Ground state of 18 particles with the Coulomb repulsion 1/r on a hemisphere

18 identical classical particles lie on the part z ≥ 0 of the sphere ρ² + z² = 1 (ρ is the distance from the z axis). Each of the 153 pairs adds v = 1/r, with r the straight-line distance. Enclose the lowest energy E₀ over all configurations.

Bounds, including the cost of any other n, are rounded outwards (lower ones down, upper ones up). Gaps come from the printed bounds.

The tangent in r² at r = 1.46 gives v ≥ 1.0273 − 0.16067r² (rounded outwards). All points lie in a ball of squared radius 1, so Σ_pairs r² ≤ 324, and E₀ ≥ 105.1. A regular 18-gon at ρ = 1 has the distances 0.347, 0.684, 1, 1.286, 1.532, 1.732, 1.879, 1.97, 2. Unrounded, they give v = 2.8794, 1.4619, 1.0000, 0.77786, 0.65270, 0.57735, 0.53209, 0.50771, 0.50000, so E₀ ≤ 155.6.

The best of 600 numerical descents (point group C1), with its particles grouped by place on the meridian, and with distances and energies from the unrounded positions:
particles | ρ | z | azimuths φ (°) | nearest r | Σv within
1 | 0.003 | 1 | 342 | 0.82 | 0
6 | 0.749 | 0.663 | 14 74 134 194 253 314 | 0.71 to 0.74 | 14.646
11 | 1 | 0 | 0 33 65 98 131 164 197 229 262 295 328 | 0.56 | 48.577
Pairs between rows add 7.309 (1 with 2), 7.778 (1 with 3), 54.115 (2 with 3). The total, verified and rounded up, gives E₀ ≤ 132.425.

Let K(x, x′) = Σ_m K_m(s, s′) cos m(φ − φ′), s being the place on the meridian. If each K_m is a positive semidefinite form in a few functions of s, then Σ_ij K, with i = j included, is a sum of squares. Subtracting it and sharing the one-body terms among the pairs gives E₀ ≥ 153 min [v − 2K(x, x′) + W(x) + W(x′)] with W = −K(x, x)/17. With functions adapted to the trial configuration above, a semidefinite program picks K at sampled positions, and the minimum is then bounded rigorously on small cells that cover all positions. Its dual, the relaxed optimum, is a pair distribution that no configuration need have. The table gives its (uncertified) particle count and mean z in zones cut midway between the rows above. Gaps are relative to 18a|v′(a)| = 32.1, with a = 0.561 the median nearest distance.
functions for m = 0, 1, … | relaxed optimum | lower bound | gap | seconds
3 2 1 1 | 0.07 at 0.97, 4.19 at 0.81, 13.74 at ≈0 | 121.4 | 34% | 4.6
4 3 2 2 1 1 | 0.05 at 0.97, 5.17 at 0.77, 12.78 at ≈0 | 128.92 | 11% | 5.6
6 4 4 3 3 2 2 1 | 1 at 1, 5.41 at 0.68, 11.59 at ≈0 | 132.023 | 1.3% | 9.9
8 6 6 5 5 4 4 3 2 2 1 1 | 1 at 1, 5.83 at 0.67, 11.17 at ≈0 | 132.403 | 0.069% | 16
10 9 8 8 7 7 6 5 5 4 4 3 3 2 1 1 1 | 1 at 1, 5.84 at 0.67, 11.16 at ≈0 | 132.407 | 0.056% | 18

A harmonic costs nothing on a thin ring where its own sum vanishes. On the trial's largest row, the unrounded angles give Σ_ij cos m(φ − φ′) = 2×10⁻⁶, 0, 0, 5×10⁻⁸, 0.01, 0.01, 7×10⁻⁸, 0, 5×10⁻⁹, 0.0002, 120.95, 0.0002, 2×10⁻⁸, 0 for m = 1 to 14. Of the best kernel's gap of 0.018 (with shares from unrounded values), 39% is the trial's Σ_ij K, led by m = 0 (27%) and m = 6 (6%). Passing from sampled positions to whole cells loses 41%, and the rest is pairs above the minimum.

The number n of particles with z > cos(9π/64) ≈ 0.904 is 1 in the trial and 1 in the best kernel's relaxed optimum. Once n is fixed, pairs with two, one or no particles there can have separate minima. For n = 1 a new kernel gives 17 × 0.868392 + 136 × 0.865037 ≥ 132.407. One more kernel is made for n = 0 and one for n = 2 to 18 together (64 s in all), and each n takes the best bound from any kernel, the earlier ones included:
n | E, at least
0 | 132.749
1 | 132.407
2 | 132.685
3 | 132.958
4 to 18 | 133.214
Every ground state thus has n = 1, and any other n costs at least 0.26 more. In all, 132.407 ≤ E₀ ≤ 132.425, a gap of 0.056% against the tangent's 85%.